Order of two Bloch levels at Γ in a rectangular lattice with plane group pm

A particle in the infinite continuum has H = −∇² + V, with

V = −0.3 C₁ + 0.3 C₂ + 0.4 C₃
C₁ = sin y
C₂ = cos x
C₃ = cos x cos y

The coordinates are the phases bᵢ·r of the cell's reciprocal basis, so ∇² = ∂x² + 0.5∂y², with energies in units of ħ²b₁²/2m. Reciprocal vectors G = (h, j) have integer entries, and |G|² = h² + 0.5j².

At Bloch vector k = (0, 0), sector A is even under (x, y) → (−x, y). Sector B is odd under (−x, y). Bound their lowest levels, E_A and E_B, and Δ = E_B − E_A.

Bounds are rounded outwards (lower ones down, upper ones up). Percentages and bounds on Δ come from the printed numbers.

Term by term V ≥ −(0.3×1 + 0.3×1 + 0.4×1) = −1, and subdividing the cell proves V ≥ v = −0.801.

Sector A has symmetrized waves of kinetic energy 0, 0.5, 0.5, …, of which seven are needed.

function | kinetic energy t | mean square
f₁ = 1 | 0 | 1
f₂ = sin y | 0.5 | 1/2
f₃ = cos x | 1 | 1/2
f₄ = cos x cos y | 1.5 | 1/4
f₅ = cos x sin y | 1.5 | 1/4
f₆ = cos 2y | 2 | 1/2
f₇ = cos x sin 2y | 3 | 1/4

C₁f₁ = f₂
C₂f₁ = f₃
C₃f₁ = f₄
Vf₁ = −0.3 f₂ + 0.3 f₃ + 0.4 f₄
C₁f₂ = (1/2) f₁ − (1/2) f₆
C₂f₂ = f₅
C₃f₂ = (1/2) f₇
Vf₂ = −0.15 f₁ + 0.3 f₅ + 0.15 f₆ + 0.2 f₇

So f₁ has energy θ = 0, and squared couplings (after normalization) w₂ = 0.3²/2 = 0.045, w₃ = 0.3²/2 = 0.045 and w₄ = 0.4²/4 = 0.04. Orthogonal to f₁ and f₂, H ≥ t + v ≥ 0.5 − 0.801 = −0.301. So E = −0.302 is a lower bound if the Schur complement of H − E on f₁ and f₂ is nonnegative. Each other function lowers that by at most the product of its couplings over t + v − E, which leaves [[a, b], [b, c]], with
a = 0.302 − 0.045/0.501 − 0.04/1.001 ≥ 0.1722
c = 0.401 − 0.0225/1.001 − 0.01125/1.501 − 0.01/2.501 ≥ 0.367
b = −0.15
As a > 0 and ac ≥ b², E_A ≥ −0.302. From above, f₁ + u f₂ has energy (−0.3 u + 0.25 u²)/(1 + 0.5 u²), and u = 0.52 gives E_A ≤ −0.077.

Sector B starts at t = 1, 1.5, 1.5, …, of which seven are needed.

function | t | mean square
g₁ = sin x | 1 | 1/2
g₂ = sin x sin y | 1.5 | 1/4
g₃ = sin x cos 2y | 3 | 1/4
g₄ = sin 2x | 4 | 1/2
g₅ = sin 2x sin y | 4.5 | 1/4
g₆ = sin 2x cos y | 4.5 | 1/4
g₇ = sin 2x sin 2y | 6 | 1/4

C₁g₁ = g₂
C₂g₁ = (1/2) g₄
C₃g₁ = (1/2) g₆
Vg₁ = −0.3 g₂ + 0.15 g₄ + 0.2 g₆
C₁g₂ = (1/2) g₁ − (1/2) g₃
C₂g₂ = (1/2) g₅
C₃g₂ = (1/4) g₇
Vg₂ = −0.15 g₁ + 0.15 g₃ + 0.15 g₅ + 0.1 g₇

Here θ = 1, and w₂ = 0.3²/2 = 0.045, w₄ = 0.15² = 0.0225 and w₆ = 0.2²/2 = 0.02. Keeping g₁ and g₂, with E = 0.698 below 1.5 − 0.801:
a = 0.302 − 0.0225/2.501 − 0.02/3.001 ≥ 0.2863
c = 0.401 − 0.01125/1.501 − 0.01125/3.001 − 0.005/4.501 ≥ 0.3886
b = −0.15
As a > 0 and ac ≥ b², E_B ≥ 0.698. From above, g₁ + u g₂ has energy (1 − 0.3 u + 0.75 u²)/(1 + 0.5 u²), and u = 0.52 gives E_B ≤ 0.923.

So far 0.775 ≤ Δ ≤ 1.225, which already puts A lower. Now let P project on a sector's n functions of least kinetic energy, listed above or not. Ritz's upper bound ignores the rest. Schur's lower bound keeps the couplings to them, but lowers V to −0.801 among them. Aronszajn's lowers W = V + 0.801 ≥ 0 to WP(PWP)⁻¹PW, and also bounds the second level, which Temple's inequality needs.

sector | n | Ritz (upper) | Schur | Aronszajn | Temple | (upper − best lower)/splitting | time
A | 1 | 0.00 | −0.44 | −0.38 | no bound | 36% | 3 ms
A | 3 | −0.07 | −0.25 | −0.21 | −0.36 | 13% | 3 ms
A | 8 | −0.1486 | −0.1519 | −0.1517 | −0.1660 | 0.29% | 3 ms
A | 19 | −0.1511811 | −0.1511848 | −0.1511847 | −0.1512396 | 0.00034% | 4 ms
B | 1 | 1.00 | 0.58 | 0.63 | no bound | 35% | 3 ms
B | 3 | 0.923 | 0.903 | 0.904 | 0.838 | 1.8% | 3 ms
B | 8 | 0.90839 | 0.90795 | 0.90796 | 0.90480 | 0.041% | 3 ms
B | 19 | 0.9080183 | 0.9080157 | 0.9080157 | 0.9079761 | 0.00025% | 3 ms

Hence 1.0591968 ≤ Δ ≤ 1.0592030, and A is lower. Among all the levels at this k (uncertified), E_A is band 1 and E_B is band 4.

First-order perturbation theory gives Δ = 1. Second order gives 0 − 0.045/0.5 − 0.045/1 − 0.04/1.5 ≈ −0.1617 for A, which is provably too low, by about 0.99% of |Δ|. For B it gives 1 − 0.045/0.5 − 0.0225/3 − 0.02/3.5 ≈ 0.8968, which is provably too low, by about 1.1% of |Δ|.

Against E_A ≈ −0.151184 (from a more precise calculation), at n = 8 the Ritz value, −0.148627, is 0.002557 too high and the Schur bound, −0.151886, is 0.000702 too low. The omitted part of the state has mean kinetic energy 3.5 and mean potential −0.08 (uncertified), where the bound assumes −0.801. Giving every omitted function the least of their kinetic energies, 3, makes the Schur bound −0.152634, which multiplies its error by 2.1. Using the floor −1 instead makes the Schur bound −0.152150, which multiplies its error by 1.4.